Casimir bounds for Mn₁₀ as a 10-site fragment of the kagome lattice

All 10 sites are Mn²⁺ (s = 5/2). H = Σ J Sᵢ·Sⱼ over 12 bonds (model values, cm⁻¹):
J = 6 on 1–4, 3–6, 4–6, 6–8, 6–9, 9–10
J = 2 on 2–3, 3–4, 7–8, 8–9
J = 1 on 2–5, 5–7
Bound E₀, the lowest of its 6.0×10⁷ energies, by splitting H into solvable pieces.

Bounds, including those in the coupled state's steps, are rounded outwards (lower ones down, upper ones up). Gaps, the slack and its shares come from the printed numbers.

If H is a sum of pieces, E₀ is at least the sum of their lowest eigenvalues. S(A) sums the spins on the sites A, so S(A)² = Σ s(s+1) + 2Σ Sᵢ·Sⱼ. Two such spins of sizes a and b, coupled to c (written a ⊗ b → c), have S(A)·S(B) = [c(c+1) − a(a+1) − b(b+1)]/2. Images are under (1 10)(2 7)(3 8)(4 9).

Minimizing each bond, E₀ ≥ −6×6×(5/2)×(5/2 + 1) − 4×2×(5/2)×(5/2 + 1) − 2×(5/2)×(5/2 + 1) = −402.5. That would need S₆·S(3,4,8,9) = −4×8.75 = −35, below its minimum −27.5.

A star is a site with some of its neighbours. A linear program shares the couplings among stars:
  2 S₄·S(1,3,6) ≥ −2×(5/2)×(15/2 + 1) = −42.5; likewise S₉·S(6,8,10)
  S₂·S(3,5) ≥ −(5/2)×(5 + 1) = −15; likewise S₇·S(5,8)
  S₃·S(2,6) ≥ −(5/2)×(5 + 1) = −15; likewise S₈·S(6,7)
  4 S₄·S(1,6) ≥ −4×(5/2)×(5 + 1) = −60; likewise S₉·S(6,10)
  5 S₆·S(3,8) ≥ −5×(5/2)×(5 + 1) = −75
Pairs in several pieces get their full J: 4 + 2 = 6 on 1–4, 4–6; 2×1 = 2 on 2–3; 5 + 1 = 6 on 3–6 (and pairs equivalent by symmetry). So E₀ ≥ −2×42.5 − 2×15 − 2×15 − 2×60 − 75 = −340. No weights do better: ⟨Sᵢ·Sⱼ⟩ = −8.75 on 1–4, 9–10; −7.5 on 2–3, 2–5, 3–6, 5–7, 6–8, 7–8; −6.25 on 3–4, 4–6, 6–9, 8–9 obeys all such inequalities at this energy. But it makes S(3,4,6)² = 26.25 + 2×(−2×6.25 − 7.5) = −13.75, below its minimum 0.75.

Adding triangles:
  S₂·S(3,5) ≥ −(5/2)×(5 + 1) = −15; likewise S₇·S(5,8)
  S₃·S(2,6) ≥ −(5/2)×(5 + 1) = −15; likewise S₈·S(6,7)
  S(3,4,6)² ≥ (1/2)×(3/2) = 0.75; likewise S(6,8,9)²
  4 S₄·S(1,6) ≥ −4×(5/2)×(5 + 1) = −60; likewise S₉·S(6,10)
  3 S₆·S(3,8) ≥ −3×(5/2)×(5 + 1) = −45
  2 S₁·S₄ ≥ −2×(5/2)×(5/2 + 1) = −17.5; likewise S₉·S₁₀
Pairs in several pieces get their full J: 4 + 2 = 6 on 1–4, 4–6; 2×1 = 2 on 2–3; 3 + 2 + 1 = 6 on 3–6 (and pairs equivalent by symmetry). Subtract the squares' s(s+1) terms, 6×8.75 = 52.5. So E₀ ≥ −2×15 − 2×15 + 2×0.75 − 2×60 − 45 − 2×17.5 − 52.5 = −311.

S(A)², S(B)² and S(A)·S(B) commute, so mixed pieces are solvable too, bonded or not:
  5 S₆·S(3,4,8,9) + 0.6 S(3,4,8,9)² is least at 5/2 ⊗ 10 → 15/2: 5×(−27.5) + 0.6×110 = −71.5
  −1.2 S(3,4)·S(8,9) + 0.4 S(3,4)² + 0.4 S(8,9)² is least at 5 ⊗ 5 → 10: −1.2×25 + 0.4×30 + 0.4×30 = −6
  S₂·S(3,5) ≥ −(5/2)×(5 + 1) = −15; likewise S₇·S(5,8)
  S₃·S(2,6) ≥ −(5/2)×(5 + 1) = −15; likewise S₈·S(6,7)
  S₄·S(1,6) ≥ −(5/2)×(5 + 1) = −15; likewise S₉·S(6,10)
  5 S₁·S₄ ≥ −5×(5/2)×(5/2 + 1) = −43.75; likewise S₉·S₁₀
Pairs in several pieces get their full J: 5 + 1 = 6 on 1–4, 3–6, 4–6; 2×1 = 2 on 2–3; 1.2 + 0.8 = 2 on 3–4; 1.2 − 1.2 = 0 on 3–8, 3–9, 4–9 (and pairs equivalent by symmetry). Subtract the squares' s(s+1) terms, 4×8.75 = 35. So E₀ ≥ −71.5 − 6 − 2×15 − 2×15 − 2×15 − 2×43.75 − 35 = −290.

Any state's mean energy bounds E₀ from above. A collinear state with 3, 4, 5, 8, 9 down frustrates 3–4, 8–9 and gives −6×37.5 − 2×12.5 − 2×6.25 + 2×12.5 = −237.5. In a coupled state Sᵢ acts as gᵢS(A) (projection theorem), with g = 1 at first. Joining A to B adds the energy K times the product S(A)·S(B), where K = Σ J gᵢgⱼ over the bonds between them:
  Align S(4,8) to 5: g = 1/2.
  Align S(6,7) to 5: g = 1/2.
  S₁ with S(4,8), 5/2 ⊗ 5 → 5/2: product (8.75 − 8.75 − 30)/2 = −15, K = 6×(1/2) = 3, energy −45; g scales by (8.75 − 15)/8.75 = −5/7 and 12/7.
  S(1,4,8) with S(6,7), 5/2 ⊗ 5 → 5/2: product (8.75 − 8.75 − 30)/2 = −15, K = 2×6×(1/2)×(6/7) + 2×(1/2)×(6/7) = 6, energy −90; g scales by (8.75 − 15)/8.75 = −5/7 and 12/7.
  S(1,4,6,7,8) with S₁₀, 5/2 ⊗ 5/2 → 5: product (30 − 8.75 − 8.75)/2 = 6.25, K = 0, energy 0; g scales by 1/2 and 1/2.
  S(1,4,6,7,8,10) with S₉, 5 ⊗ 5/2 → 5/2: product (8.75 − 30 − 8.75)/2 = −15, K = 6×(3/7) + 2×(−15/49) + 6×(1/2) = 243/49, energy −3645/49; g scales by (30 − 15)/8.75 = 12/7 and −5/7.
  S(1,4,6…10) with S₂, 5/2 ⊗ 5/2 → 5: product (30 − 8.75 − 8.75)/2 = 6.25, K = 0, energy 0; g scales by 1/2 and 1/2.
  S(1,2,4,6…10) with S₃, 5 ⊗ 5/2 → 5/2: product (8.75 − 30 − 8.75)/2 = −15, K = 2×(1/2) + 2×(−90/343) + 6×(18/49) = 919/343, energy < −40.189; g scales by (30 − 15)/8.75 = 12/7 and −5/7.
  S(1,2,3,4,6…10) with S₅, 5/2 ⊗ 5/2 → 0: product (0 − 8.75 − 8.75)/2 = −8.75, K = 1×(6/7) + 1×(216/343) = 510/343, energy −1275/98.
So E₀ ≤ −45 − 90 − 3645/49 − 40.189 − 1275/98 < −262.58, with S = 0.

method | certified E₀ | relative gap to −276.25
12 bonds | ≥ −402.50 | 46%
+ 30 stars | ≥ −340.00 | 23%
+ 2 triangles | ≥ −311.00 | 13%
10 pieces as above | ≥ −290.00 | 5.0%
SDP, ⟨O†O⟩ ≥ 0 for O linear in the spins (25 moments, <0.1 s) | ≥ −332.51 | 20%
SDP, O quadratic (560 moments, 0.6 s) | ≥ −277.27 | 0.37%
collinear | ≤ −237.50 | 14%
coupled | ≤ −262.58 | 4.9%
matrix-product state (80 multiplets kept, S = 0, 2 s) | ≤ −276.25 | 0

Uncertified ⟨Sᵢ·Sⱼ⟩, averaged over images, in the matrix-product state (coupled state in brackets): −8.10 (−7.50) on 1–4, −7.34 (−6.96) on 2–3, −7.25 (−6.51) on 2–5, 4.97 (4.26) on 3–4, −6.76 (−5.97) on 3–6, −6.16 (−6.43) on 4–6. The last split's slack, −276.25 + 290 = 13.75, divides among its pieces by how far their means in that state (from unrounded correlations) exceed their minima:
piece | mean | minimum | share with images
5 S₁·S₄ | −40.52 | −43.75 | 47%
−1.2 S(3,4)·S(8,9) + 0.4 S(3,4)² + 0.4 S(8,9)² | −3.64 | −6 | 17%
S₃·S(2,6) | −14.09 | −15 | 13%
S₄·S(1,6) | −14.27 | −15 | 11%
5 S₆·S(3,4,8,9) + 0.6 S(3,4,8,9)² | −70.67 | −71.5 | 6%
S₂·S(3,5) | −14.59 | −15 | 6%